One qubit and two modes with longitudinal and tilted coupling

With Pauli matrices X, Y, Z and untruncated oscillators a and b, in units of a's quantum,
H = Z + a†a + 1.5b†b + Z(a + a†) + (0.6X + 0.3Z)(b + b†).
Bound the ground energy E from below, by sums of squares and by constraints on the ground state's moments.

Bounds are rounded outwards (lower ones down, upper ones up). Gaps and percentages come from the printed numbers, unless stated otherwise.

H is real. A Ritz state with up to 12 quanta gives E ≤ −2.11895976, which is S ≈ 1.12 below the uncoupled level at −1.000. Dropping the squares A†A with A = Z + a and 1.5A†A with A = 0.4X + 0.2Z + b leaves −1.3 + Z, so E ≥ −2.3000, a gap of 0.16 S.

Any other squares A†A may be dropped too, if what remains acts on the qubit alone. Letting A combine a, a†, b, b† and qubit operators of the same symmetry gives −2.1748, closing 69% of that gap. Further terms in A, the best pair first, with the runners-up in brackets:
iYa and iYa†: −2.1291, 94% closed (in their place, the pair with iYb would reach about −2.1291 and that with Xb −2.1303).
Xa and Xa†: −2.1212, 99% closed (in their place, the pair with Xb would reach about −2.1266 and that with Zb −2.1269).
Xb and Xb†: −2.1202, 99% closed (in their place, the pair with Zb would reach about −2.1206 and that with Za −2.1211).
Za and Za†: −2.11920, 99.9% closed (in their place, the pair with iYb would reach about −2.11961 and that with Zb −2.11997).

Pruned and rounded, such a certificate is H = R + Σ Qᵢⱼvᵢ†vⱼ, with Q positive semidefinite and given by its lower triangle:
v = (X, iY, Z, b, b†, iYa, iYa†),
Q = [1.533; −0.5, 0.489; 0.036, 0, 0.066; 0.386, −0.093, 0.307, 1.466; 0.214, −0.093, −0.007, 0, 0.034; −0.96, −0.016, 0.025, −0.002, −0.121, 0.989; −0.04, 0.016, −0.025, −0.121, −0.002, 0, 0.011].
Expanding reproduces H's terms with oscillators, here up to adjoints:
Za: 0.96 + 0.04 = 1
Xb: 0.386 + 0.214 = 0.6
Zb: 0.307 − 0.007 = 0.3
a†a: 0.989 + 0.011 = 1
b†b: 1.466 + 0.034 = 1.5
a: −0.016 + 0.016 = 0
Xa: 0.025 − 0.025 = 0
iYb: 0.093 − 0.093 = 0
iYab: 0.121 − 0.121 = 0
iYb†a: −0.002 + 0.002 = 0
What remains is R = −2.133, so E ≥ −2.133. This short version closes 92% of the first gap.

Allowing every A that is linear in the oscillators is the same as minimizing ⟨H⟩ over moments of degree 2 with all ⟨A†A⟩ ≥ 0, and gives −2.11920. An eigenstate also has ⟨[H, O]⟩ = 0, which that optimum violates. Of the most violated cases, these four gain most, with shares from unrounded bounds:
[H, Xb] = −0.6 + 0.3iY − 1.5Xb + 2iYb + 2i(Yab + Ya†b) + 0.6i(Yb² + Yb†b) has the mean 0.0026. Imposed alone, it closes under 1% of what is left.
[H, iYb] = 0.3X − 0.6Z + 2Xb − 1.5iYb + 2(Xab + Xa†b) + 0.6(Xb² + Xb†b) − 1.2(Zb² + Zb†b) has the mean −0.0019. Imposed alone, it closes under 1% of what is left.
[H, Zb] = −0.3 − 0.6iY − 1.5Zb − 1.2i(Yb² + Yb†b) has the mean 6.1e-4. Imposed alone, it closes under 1% of what is left.
[H, Xa] = iY − Xa + 2iYa + 2i(Ya² + Ya†a) + 0.6i(Yab + Yb†a) has the mean −0.0012. Imposed alone, it closes under 1% of what is left.
A ground state has ⟨O†[H, O]⟩ ≥ 0 as well, since O cannot lower its energy. The cases that limit the fourth moments are
O = a²: ⟨2Za†²a + 2a†²a²⟩ ≤ 0.
O = ab: ⟨0.6Xa†b†a + 0.3Za†b†a + Za†b†b + 2.5a†b†ab⟩ ≤ 0.
O = b²: ⟨1.2Xb†²b + 0.6Zb†²b + 3b†²b²⟩ ≤ 0.

In the table O runs over the products whose commutator fits the degree, and ⟨Oᵢ†[H, Oⱼ]⟩ is a positive matrix.
constraints | moments | lower bound | gap/S | time
degree 2: squares | 32 | −2.11920 | 2.1e-4 | 10 ms
and [H, O] | 32 | −2.11918 | 2.0e-4 | 10 ms
and O†[H, O] | 32 | −2.11918 | 2.0e-4 | 20 ms
degree 4: squares alone | 145 | −2.11920 | 2.1e-4 | 40 ms
and O†[H, O] for O = a², ab, b² | 145 | −2.118988 | 2.5e-5 | 40 ms
and [H, O] | 145 | −2.118980 | 1.8e-5 | 50 ms
and O†[H, O] | 145 | −2.11895977* | 8.9e-9 | 90 ms
*Proved, but the solver was too inaccurate to tell whether these constraints give more.
Squares of degree 4 alone gain nothing, as their quartic terms cannot cancel. The solver's residuals are bounded with the ground state's ‖aᵏψ‖ ≤ 1 and ‖bᵏψ‖ ≤ 0.6ᵏ, which follow from taking those powers for O. Maximizing ⟨H⟩ under the last row's constraints gives E ≤ −2.1189571 with no trial state.

With ⟨H⟩ held below the Ritz bound, the sixth row encloses these moments of the equal mixture of ground states:
moment | first row's optimum (uncertified) | proved
⟨Z⟩ | −0.981 | [−0.9820, −0.9819]
⟨Za⟩ | −0.969 | [−0.9693, −0.9692]
⟨Xb⟩ | −0.103 | [−0.1023, −0.1022]
⟨Zb⟩ | −0.218 | [−0.2179, −0.2178]
⟨a²⟩ | 0.969 | [0.9692, 0.9693]
⟨a†a⟩ | 0.965 | [0.9650, 0.9652]
⟨b†b⟩ | 0.060 | [0.0598, 0.0600]